Three-index conditions on a few orbitals: H₂POH⁺, (5e, 5o)

The model geometry is C1, with these bond lengths in Å: P–O 1.57; O–H1 0.97; P–H2 1.40; P–H3 1.41. Angles: H2–P–O 104°, H3–P–O 113°, H1–O–P 124°. Dihedrals: H2–P–O–H1 −171°, H3–P–O–H1 −51°. H is the Coulomb Hamiltonian of 5 electrons in the 5 natural orbitals of a doublet CASSCF/cc-pVDZ solution, with 10 inner orbitals kept full. This finite model is defined by its integrals in double precision, and its lower bounds say nothing about the continuum.

Orbitals (main atomic weights):
1: σ(P–H); P 3s 40%, H2/H3 1s 37%
2: σ(P–H); P 3p 45%, H3 1s 26%
3: π*(P–O); P 3p 68%, P 3s 14%
4: σ*(P–H); H2 1s 26%, H3 1s 26%, P 3p 22%
5: σ*(P–H); P 3p 45%, H2 1s 24%

The determinant Φ with occupations |22100⟩ and unpaired spins up lies at −417.0381 hartree. E is H's lowest doublet eigenvalue, in millihartree (mEh) from there, and −E will be called the correlation energy. On which orbitals must T1 and T2′ be imposed to mend the DQG lower bound?

Energy bounds are rounded outwards (lower ones down, upper ones up). The gaps and percentages that follow come from the printed numbers, and are rounded up where marked ≤.

⟨H⟩ is linear in the one- and two-electron density matrices (the moments), so its minimum under conditions that every state obeys is a lower bound, here certified in interval arithmetic. The minimizing moments are called the optimum. With annihilators a, occupations n = a†a and their total N, ⟨B†B⟩ ≥ 0 for any linear combination B of monomials aa (D), a†a† (Q) or a†a (G). For aaa (T1) or a†aa (T2), the three-electron terms cancel in ⟨B†B + BB†⟩ ≥ 0. T2′ is ⟨B†B + CC†⟩ ≥ 0, where C is of type a†aa and B adds single annihilators to it. With S_z = S = 1/2, the sum rules are ⟨X(N↑ − 3)⟩ = ⟨X(N↓ − 2)⟩ = ⟨XS₊⟩ = 0 for X = 1 or a†a.

Full CI (75 doublet functions) gives a state Ψ with the leading weights |22100⟩ 0.979, |11111⟩ 0.0062, |20120⟩ 0.0035, |20102⟩ 0.0032, |02120⟩ 0.0024, |11201⟩ 0.0016 and occupations 1.985, 1.975, 1.001, 0.022, 0.017. Ψ proves E ≤ −30.6297 and is numerically exact, so a lower bound's gap to that is its own slack. DQG gives E ≥ −32.360 in 0.1 s, a gap of 1.7303 mEh, or 5.6% of the correlation energy.

Restricted to k orbitals, T1 and T2′ are matrices with one row for each operator, or C(2k,3) + 2k C(2k,2) + 2k rows. The DQG optimum, with (uncertified) occupations 1.983, 1.974, 1.002, 0.023, 0.019, violates them by over 10⁻⁵ on 1 of the 10 pairs, 8 of the 10 triples and 5 of the 5 quadruples of orbitals. An eigenvalue is the least value of a condition's mean square over B with coefficients of norm 1. Each line below adds the conditions on one of the most violated sets to DQG, or on all sets of a size at once, as separate matrices.
orbitals | rows | lowest eigenvalue | E ≥ | DQG gap closed
{1,2} | 32 | −0.0010 | −32.321 | 2.3%
{1,3,4} | 116 | −0.0013 | −32.158 | 12%
{1,2,5} | 116 | −0.0011 | −32.306 | 3.1%
{1,2,3} | 116 | −0.0011 | −32.318 | 2.4%
{1,2,3,4} | 288 | −0.0022 | −31.596 | 44%
{1,2,3,5} | 288 | −0.0022 | −31.695 | 38%
{1,3,4,5} | 288 | −0.0021 | −31.524 | 48%
{2,3,4,5} | 288 | −0.0020 | −31.693 | 39%
all pairs | 320 | – | −32.321 | 2.3%
all triples | 1160 | – | −32.029 | 19%
all quadruples | 1440 | – | −31.184 | 68%

Now grow the best of those quadruples, 1 [σ(P–H)], 3 [π*(P–O)] and 4, 5 [σ*(P–H)], by adding each time the orbital that exposes the lowest eigenvalue. The DQG optimum violates T1 on the set. Take B₁ = a₄↓a₃↑a₁↑ and B₂ = a₃↓a₃↑a₁↑ (braces are anticommutators).
rounded mean of | Ψ | DQG
{B₁†, B₁} = n₁↑n₃↑n₄↓ + (1−n₁↑)(1−n₃↑)(1−n₄↓) = 1 − n₁↑ − n₃↑ − n₄↓ + n₁↑n₃↑ + n₁↑n₄↓ + n₃↑n₄↓ | 0.0052 | 0.0034
{B₂†, B₂} = n₁↑n₃↑n₃↓ + (1−n₁↑)(1−n₃↑)(1−n₃↓) | 0.0024 | 0.0032
{B₁†, B₂} = [n₁↑n₃↑ − (1−n₁↑)(1−n₃↑)]a†₄↓a₃↓ = −(1 − n₁↑ − n₃↑)a†₄↓a₃↓ | −0.0034 | −0.0041
In the last column the cross term's size exceeds the Cauchy–Schwarz limit √(0.0034×0.0032) = 0.0033. For B = B₁ + B₂, ⟨B†B + BB†⟩ = 0.0034 + 0.0032 − 2×0.0041 = −0.0016, against 0.0008 in Ψ.
The DQG optimum violates T2′ on the set. Take B₁ = a†₄↑a₄↓a₃↓ and B₂ = a†₅↑a₅↓a₄↓.
rounded mean of | Ψ | DQG
{B₁†, B₁} = n₃↓(1−n₄↑)n₄↓ + (1−n₃↓)n₄↑(1−n₄↓) = n₄↑ − n₃↓n₄↑ + n₃↓n₄↓ − n₄↑n₄↓ | 0.0036 | 0.0022
{B₂†, B₂} = n₄↓(1−n₅↑)n₅↓ + (1−n₄↓)n₅↑(1−n₅↓) | 0.0016 | 0.0011
{B₁†, B₂} = −[n₄↓ + (1−n₄↓)]a†₃↓a†₅↑a₅↓a₄↑ = −a†₃↓a†₅↑a₅↓a₄↑ | −0.0019 | −0.0023
In the last column the cross term's size exceeds the Cauchy–Schwarz limit √(0.0022×0.0011) = 0.0016. For B = B₁ + B₂, ⟨B†B + BB†⟩ = 0.0022 + 0.0011 − 2×0.0023 = −0.0013, against 0.0014 in Ψ. With 288 rows on {1,3,4,5} (0.3 s), E ≥ −31.524: 48% of the DQG gap is closed.

Orbital 2 [σ(P–H)] comes last. The previous optimum violates T1 on the enlarged set. Take B₁ = a₂↑a₁↓a₁↑, B₂ = a₅↑a₃↓a₁↑ and B₃ = a₄↑a₃↓a₂↑.
rounded mean of | Ψ | optimum
{B₁†, B₁} = n₁↑n₁↓n₂↑ + (1−n₁↑)(1−n₁↓)(1−n₂↑) = 1 − n₁↑ − n₁↓ − n₂↑ + n₁↑n₁↓ + n₁↑n₂↑ + n₁↓n₂↑ | 0.98040 | 0.98253
{B₂†, B₂} = n₁↑n₃↓n₅↑ + (1−n₁↑)(1−n₃↓)(1−n₅↑) | 0.00517 | 0.00532
{B₃†, B₃} = n₂↑n₃↓n₄↑ + (1−n₂↑)(1−n₃↓)(1−n₄↑) | 0.00498 | 0.00396
{B₁†, B₂} = [n₁↑ + (1−n₁↑)]a†₁↓a†₂↑a₅↑a₃↓ = a†₁↓a†₂↑a₅↑a₃↓ | 0.03191 | 0.04079
{B₁†, B₃} = [n₂↑ + (1−n₂↑)]a†₁↑a†₁↓a₄↑a₃↓ = a†₁↑a†₁↓a₄↑a₃↓ | −0.00747 | 0.00065
{B₂†, B₃} = [n₃↓ + (1−n₃↓)]a†₁↑a†₅↑a₄↑a₂↑ = a†₁↑a†₅↑a₄↑a₂↑ | −0.00460 | −0.00434
For B = B₁ − 16B₂ − 15B₃, the last column gives ⟨B†B + BB†⟩ = 0.98253 + 256×0.00532 + 225×0.00396 − 32×0.04079 − 30×0.00065 − 480×0.00434 = −0.17253, against 0.41940 in Ψ.
The previous optimum violates T2′ on the enlarged set. Take B₁ = a†₃↓a₂↑a₁↑, B₂ = a†₁↓a₄↑a₂↑ and B₃ = a†₁↓a₅↑a₁↑.
rounded mean of | Ψ | optimum
{B₁†, B₁} = n₁↑n₂↑(1−n₃↓) + (1−n₁↑)(1−n₂↑)n₃↓ = n₃↓ + n₁↑n₂↑ − n₁↑n₃↓ − n₂↑n₃↓ | 0.98097 | 0.98188
{B₂†, B₂} = (1−n₁↓)n₂↑n₄↑ + n₁↓(1−n₂↑)(1−n₄↑) | 0.00626 | 0.00544
{B₃†, B₃} = n₁↑(1−n₁↓)n₅↑ + (1−n₁↑)n₁↓(1−n₅↑) | 0.00452 | 0.00445
{B₁†, B₂} = −[n₂↑ + (1−n₂↑)]a†₁↑a†₁↓a₄↑a₃↓ = −a†₁↑a†₁↓a₄↑a₃↓ | 0.00747 | −0.00065
{B₁†, B₃} = −[n₁↑ + (1−n₁↑)]a†₁↓a†₂↑a₅↑a₃↓ = −a†₁↓a†₂↑a₅↑a₃↓ | −0.03191 | −0.04079
{B₂†, B₃} = [(1−n₁↓) + n₁↓]a†₂↑a†₄↑a₅↑a₁↑ = a†₂↑a†₄↑a₅↑a₁↑ | −0.00460 | −0.00434
For B = B₁ + 13B₂ + 17B₃, the last column gives ⟨B†B + BB†⟩ = 0.98188 + 169×0.00544 + 289×0.00445 − 26×0.00065 − 34×0.04079 − 442×0.00434 = −0.13475, against 0.42127 in Ψ. With 580 rows on {1,2,3,4,5} (1.3 s), E ≥ −30.6299: 99.99% of the DQG gap is closed, and 0.0002 mEh (≤ 0.00066% of the correlation energy) is left.

Leaving one orbital out loses part of the full gain, from DQG to T1 and T2′ on all orbitals:
orbital | occupation in Ψ | E ≥ | share of the full gain lost
1 [σ(P–H)] | 1.985 | −31.693 | 61%
2 [σ(P–H)] | 1.975 | −31.524 | 52%
3 [π*(P–O)] | 1.001 | −31.757 | 65%
4 [σ*(P–H)] | 0.022 | −31.695 | 62%
5 [σ*(P–H)] | 0.017 | −31.596 | 56%